Gap of a frustration-free condensate with 4 modes

N bosons with annihilators a, b, c, d have the Hamiltonian H/N, where H = B₁†B₁ + B₂†B₂ + B₃†B₃ + B₄†B₄ + B₅†B₅ + B₆†B₆ + B₇†B₇ and
B₁ = a² − ac
B₂ = ab − bc
B₃ = ab − cd
B₄ = ac − cd
B₅ = ad − c²
B₆ = b² − c²
B₇ = bd − cd
Bound the least nonzero level Δ as N → ∞.

All bounds are rounded outwards (lower ones down, upper ones up). The percentage width comes from the printed bounds.

H is a sum of positive terms hᵢⱼ, one for each pair of particles. On monomials in the creation operators it acts by differentiation, and is an integer matrix. Two particles: H = [[2,0,−1,0,0,0], [0,2,0,−1,0,−1], [−2,0,2,0,0,−1], [0,−1,0,1,0,0], [0,0,0,0,1,−1], [0,−1,−1,0,−1,3]] on a²,ab,ac,bc,bd,cd; H = [[1,0,−2], [0,2,−2], [−1,−2,4]] on ad,b²,c²; and H = 0 on any other pair. So a pair term has norm at most 5.562.

Upper bounds. A condensate φ on which every B vanishes has zero energy. Move one boson to an eigenvector of the weighted sum of ∇B∇Bᵀ/|φ|². That state is an eigenstate of H/N up to an error of order 1/√N, so each nonzero eigenvalue x is at least Δ. For example, by amplitudes a:b:c:d,
0:0:0:1 has [[1,0,0,0], [0,1,−1,0], [0,−1,3,0], [0,0,0,0]], x(x − 1)(x² − 4x + 2) = 0, so Δ ≤ 2 − √2 ≤ 0.5858.
1:1:1:1 has [[5,1,−5,−1], [1,6,−6,−1], [−5,−6,12,−1], [−1,−1,−1,3]]/4, x(x − 1)(8x² − 44x + 39) = 0, so Δ ≤ 1.

Lower bounds. H² sums products of pair terms that coincide (≥ 0), share one particle (T) or are disjoint (R ≥ 0). If T + tR ≥ κH for n particles and some fixed t, averaging over the n-subsets of N particles gives T + tR(n − 3)/(N − 3) ≥ κH(N − 2)/(n − 2). For large N the left side is at most H², so Δ ≥ κ/(n − 2).

Lower bounds on Δ as n grows. Knabe's version uses only the n-particle gap ε and the pair term's norm, and the other columns are κ/(n − 2):
n | largest matrix | gap ε of H ≥ | Knabe (ε − 5.562)/(n − 2) | t = 0 | t = 1 | t = 100 | seconds
3 | 19 | 0.9686 | none | fails (≈ −1.5) | fails (≈ −1.5) | fails (≈ −1.5) | 0.02
4 | 34 | 1.527 | none | fails (≈ −0.60) | fails (≈ −0.32) | 0.320 | 0.03
5 | 55 | 2.047 | none | fails (≈ −0.23) | 0.0378 | 0.515 | 0.03
7 | 119 | 3.171 | none | 0.0371 | 0.298 | 0.5791 | 0.07
10 | 285 | 4.961 | none | 0.127 | 0.464 | 0.5840 | 0.4

So 0.5840 ≤ Δ ≤ 0.5858, a width of 0.31% of the upper bound. A worst state (uncertified) at n = 10, t = 100 has mean composition ≈0:8:2:90%, against 0:0:0:100% for the best condensate above.